Weighted cluster bounds for the Hubbard model on a chain with four-rings and four sites per cell at n = 1/2

Spin-½ electrons move on an infinite one-dimensional lattice with sites A, B, C and D in each cell. Each cell's bonds, with the far end's cell offset in brackets, are of four types:
  α: A–D, C–D
  β: B–D
  γ: A–B(1), B–C(1)
  δ: B–B(1)
Coordination numbers are 2 for A and C, 5 for B, and 3 for D.

  H = −Σ_bonds t T_ij + Σ_sites U d_i,

with T_ij = Σ_σ (c†_iσ c_jσ + h.c.), n_i = n_i↑ + n_i↓ and d_i = n_i↑ n_i↓. Here t = 1 and U = 6. There are n = 1/2 electrons per site, or 2 per cell, and e is the ground-state energy per site. How well do clusters of 2 to 8 sites, and stars, bound e from below?

Bounds are rounded outwards (lower ones down, upper ones up), and levels are rounded down unless marked “about”. Unless stated otherwise, gaps and percentages come from the printed numbers.

Single bonds. Sharing each site's terms equally among its bonds writes H − μ Σ n_i, with μ = −2.4, as a sum of two-site operators h.
  α, 2 per cell (1 = A, 2 = D): h = −T_12 + 3 d_1 + 2 d_2 + 1.2 n_1 + 0.8 n_2. With N = 0 to 4 electrons the lowest levels are 0, 1 − 0.2√26 ≥ −0.0199, 0.8376, 5.5 − 0.1√149 ≥ 4.2793 and 9.
  β, 1 per cell (1 = B, 2 = D): h = −T_12 + 1.2 d_1 + 2 d_2 + 0.48 n_1 + 0.8 n_2. The levels are 0, 0.64 − 0.04√641 ≥ −0.3728, −0.1298, 3.52 − 0.04√821 ≥ 2.3738 and 5.76.
  γ, 2 per cell (1 = A, 2 = B): h = −T_12 + 3 d_1 + 1.2 d_2 + 1.2 n_1 + 0.48 n_2. The levels are 0, 0.84 − 0.04√706 ≥ −0.2229, 0.2466, 3.0113 and 7.56.
  δ, 1 per cell (1 = B, 2 = B): h = −T_12 + 1.2(d_1 + d_2) + 0.48(n_1 + n_2). The levels are 0, −0.52, 1.56 − 0.2√109 ≥ −0.5281, 1.64 and 4.32.
A cell has ⟨Σ n_i⟩ = 2, so e ≥ [2 × (−0.0199) − 0.3728 + 2 × (−0.2229) − 0.5281 − 2.4 × 2]/4 ≥ −1.5467.

Stars. Give each site its own terms, with μ = −0.2, and half of each of its bonds. Its neighbours then enter through a single orbital 2, with hopping ½√(Σt²).
  A and C: Σt² = 2 × 1², so h = −√0.5 T_12 + 6 d_1 + 0.2 n_1, with lowest levels 0, 0.1 − 0.1√51 ≥ −0.6142, −0.9684, 3.3 − 0.1√1011 ≥ 0.1203 and 6.4 for N = 0 to 4.
  B: Σt² = 5 × 1², so h = −√1.25 T_12 + 6 d_1 + 0.2 n_1, with lowest levels 0, 0.1 − 0.3√14 ≥ −1.0225, −1.6377, 3.3 − 0.1√1086 ≥ 0.0045 and 6.4 for N = 0 to 4.
  D: Σt² = 3 × 1², so h = −√0.75 T_12 + 6 d_1 + 0.2 n_1, with lowest levels 0, 0.1 − 0.2√19 ≥ −0.7718, −1.2232, 3.3 − 0.2√259 ≥ 0.0813 and 6.4 for N = 0 to 4.
So e ≥ [2 × (−0.9684) − 1.6377 − 1.2232 − 0.2 × 2]/4 ≥ −1.2995.

Upper bounds come from trial states. Uncorrelated sites, filled at random so as to minimize just the on-site terms, have energy 0. A Hartree–Fock state (local spins up to 0.25, hardly any net spin) gives e ≤ −0.7778. Matrix-product states of bond dimension 16, 40 and 100 give e ≤ −0.8584, −0.8892 and −0.8969. A gap is the distance from a lower bound to −0.8969, relative to the energy 0.8969 gained over the uncorrelated sites.

Anderson's clusters. Averaging a ground state over the lattice's symmetries keeps its energy and gives equivalent terms equal means. The equivalent sites are A ~ C. So if a cluster operator h has the same total coefficient, for each type of term, as one cell of H − μ Σ n_i, then 4e − 2μ = ⟨h⟩, which is at least the lowest level λ of h over all sectors of particle number and Sᶻ. Each bound has its own best μ, and a cluster's means refer to a mixture of the lowest states of h with the right density. Several clusters (I, II, …) may share h, and then their λ add. In equal sharing, each of them counts once for every symmetric copy that it has per cell. The table gives the lower bound on e when each total is shared equally, and when the shares are optimized. Sites are named by position, so B1 is site B of cell 1.
row | sites | shape | bonds | largest sector | equal weights | optimized | gap | seconds
(a) | A0 B0 D0; A0 B0 B1 | path; path | 1α 1β; 1γ 1δ | 9 | −1.4670 | −1.3868 | 55% | 0.1
(b) | A0 D0 B1; B0 D0 B1 | path; path | 1α 1γ; 1β 1δ | 9 | −1.3969 | −1.3791 | 54% | 0.1
(c) | A0 B0 D0 B1 | 4-ring | 1α 1β 1γ 1δ | 36 | −1.2975 | −1.2872 | 44% | 0.1
(d) | A0 B0 D0 B1 C1 | 4-ring, one dangling site | 1α 1β 2γ 1δ | 100 | −1.2007 | −1.1760 | 31% | 0.2
(e) | A0 B0 C0 D0 B1 | 4-ring, one dangling site | 2α 1β 1γ 1δ | 100 | −1.2235 | −1.1888 | 33% | 0.2
(f) | A0 B0 D0 B1 C1 D1 | two 4-rings | 2α 2β 2γ 1δ | 400 | −1.1236 | −1.1236 | 25% | 0.2
(g) | B0 A1 B1 C1 D1 B2 | two 4-rings | 2α 1β 2γ 2δ | 400 | −1.1129 | −1.1115 | 24% | 0.3
(h) | A0 B0 C0 D0 B1 C1 D1 | two 4-rings, one dangling site | 3α 2β 2γ 1δ | 1225 | −1.0962 | −1.0788 | 20% | 2
(i) | A0 B0 A1 B1 C1 D1 B2 | two 4-rings, one dangling site | 2α 1β 3γ 2δ | 1225 | −1.0432 | −1.0195 | 14% | 0.9
(j) | A0 B0 A1 B1 C1 D1 B2 C2 | two 4-rings, two dangling sites | 2α 1β 4γ 2δ | 4900 | −1.0275 | −0.9838 | 9.7% | 5
Optimized, (i) with 7 sites beats every equal-weight row.

Number the sites as listed, from 1. Row (a) has bonds α 13, β 23 in I and γ 13, δ 23 in II. Its optimized weights, at μ = −1.9, round to
  h on I = −2 T_13 − T_23 + 4.04 d_1 + 1.21 d_2 + 6 d_3 + 1.79 n_1 + 0.32 n_2 + 1.9 n_3.
  h on II = −2 T_13 − T_23 + 7.96 d_1 + 0.54 d_2 + 4.25 d_3 + 2.01 n_1 + 0.77 n_2 + 0.81 n_3.
With 0, 1, 2, … electrons the lowest levels are about 0.00, −0.695, −0.698, 0.84, 3.11, 10.06, 19.27 on I; 0.00, −1.048, −1.050, 0.46, 2.52, 9.24, 19.93 on II. The proved minima give e ≥ [−0.6980 − 1.0503 − 1.9 × 2]/4 ≥ −1.3871. A separate certificate, not shown, has less rounded coefficients, and its own minima over all particle numbers give −1.3868.

Row (d) has bonds α 13, β 23, γ 14 25, δ 24. Its optimized weights, at μ = −0.57, round to
  h = −2 T_13 − T_23 − 0.84 T_14 − 1.16 T_25 − T_24 + 9.33 d_1 + 2.67 d_5 + 4.19 d_2 + 1.81 d_4 + 6 d_3 + 0.76 n_1 + 0.38 n_5 + 0.53 n_2 + 0.04 n_4 + 0.57 n_3.
The levels are about 0.00, −2.10, −3.567, −3.561, −2.79, −1.60, 0.47, 4.29, 9.60, 17.46, 28.56. The proved minimum gives e ≥ [−3.5667 − 0.57 × 2]/4 ≥ −1.1767. A separate certificate with less rounded coefficients gives −1.1760.

Row (g) has bonds α 25 45, β 35, γ 14 26, δ 13 36. Its optimized weights, at μ = −0.29, round to
  h = −2(T_25 + T_45)/2 − T_35 − 2(T_14 + T_26)/2 − (T_13 + T_36)/2 + 12(d_2 + d_4)/2 + 3.4(d_1 + d_6)/2 + 2.6 d_3 + 6 d_5 + 0.58(n_2 + n_4)/2 + 0.37(n_1 + n_6)/2 − 0.08 n_3 + 0.29 n_5.
The levels are about 0.00, −1.92, −3.37, −3.866, −3.868, −3.13, −2.17, 0.10, 2.52, 5.78, 11.44, 18.41, 26.32. The proved minimum gives e ≥ [−3.8677 − 0.29 × 2]/4 ≥ −1.1120. A separate certificate with less rounded coefficients gives −1.1115.

Row (j) has bonds α 36 56, β 46, γ 14 25 37 48, δ 24 47. In its certificate, at μ = −0.42, h is the sum over rows of the coefficient times the average of the operators.
operators | equal share | mean at equal shares (uncertified) | optimized coefficient, rounded
T_ij on γ bonds, total −2:
  T_14, T_48 | 1/2 | 0.75 | −1.27
  T_25, T_37 | 1/2 | 0.83 | −0.73
d_i on A and C, total 12:
  d_1, d_8 | 1/2 | 0.002 | 4.12
  d_3, d_5 | 1/2 | 0.02 | 7.88
d_i on B, total 6:
  d_2, d_7 | 2/3 | 0.01 | 1.11
  d_4 | 1/3 | 0.08 | 4.89
n_i on A and C, total 0.84:
  n_1, n_8 | 1/2 | 0.33 | 0.04
  n_3, n_5 | 1/2 | 0.57 | 0.8
n_i on B, total 0.42:
  n_2, n_7 | 2/3 | 0.47 | 0.17
  n_4 | 1/3 | 0.69 | 0.25
The terms that leave no choice add −2(T_36 + T_56)/2 − T_46 − (T_24 + T_47)/2 + 6 d_6 + 0.42 n_6.
The levels are about 0.00, −1.66, −2.81, −3.03, −3.095, −3.096, −2.95, −2.43, −1.79, −0.86, 0.58, 2.53, 5.29, 9.27, 13.81, 19.83, 27.36. The proved minimum gives e ≥ [−3.0962 − 0.42 × 2]/4 ≥ −0.9841. A separate certificate with less rounded coefficients gives −0.9838. Equal weights let ⟨n_3⟩ exceed ⟨n_1⟩ by 0.24, and the optimum brings both to about 0.44.

Reweighting (j) gains 0.0437, or 33% of its gap at equal weights. By the unrounded bounds of separate runs, reweighting only d_i gives 69% of that gain, only n_i gives 48% and only T_ij gives 3%. Reweighting all but d_i gives 58%, all but n_i gives 79% and all but T_ij gives 86%.

The gap 0.0869 of (j) splits among the terms of H by the difference of their uncertified means:
term | coefficient per site | mean in the bound | in the best trial state | part of the gap
T_ij on α bonds | −0.5 | 0.7561 | 0.8162 | −0.030
T_ij on β bonds | −0.25 | 0.6786 | 0.6308 | 0.012
T_ij on γ bonds | −0.5 | 0.7684 | 0.5764 | 0.096
T_ij on δ bonds | −0.25 | 0.5947 | 0.5597 | 0.009
d_i on A and C | 3 | 0.0075 | 0.0078 | 0.001
d_i on B | 1.5 | 0.0310 | 0.0256 | −0.008
d_i on D | 1.5 | 0.0186 | 0.0235 | 0.007

Result: −0.9838 ≤ e ≤ −0.8969, a gap of 9.7%. The lower bound comes from the separate certificate for row (j). The best mean-field energy found, −0.7778, is too high by 0.1191 to 0.2060.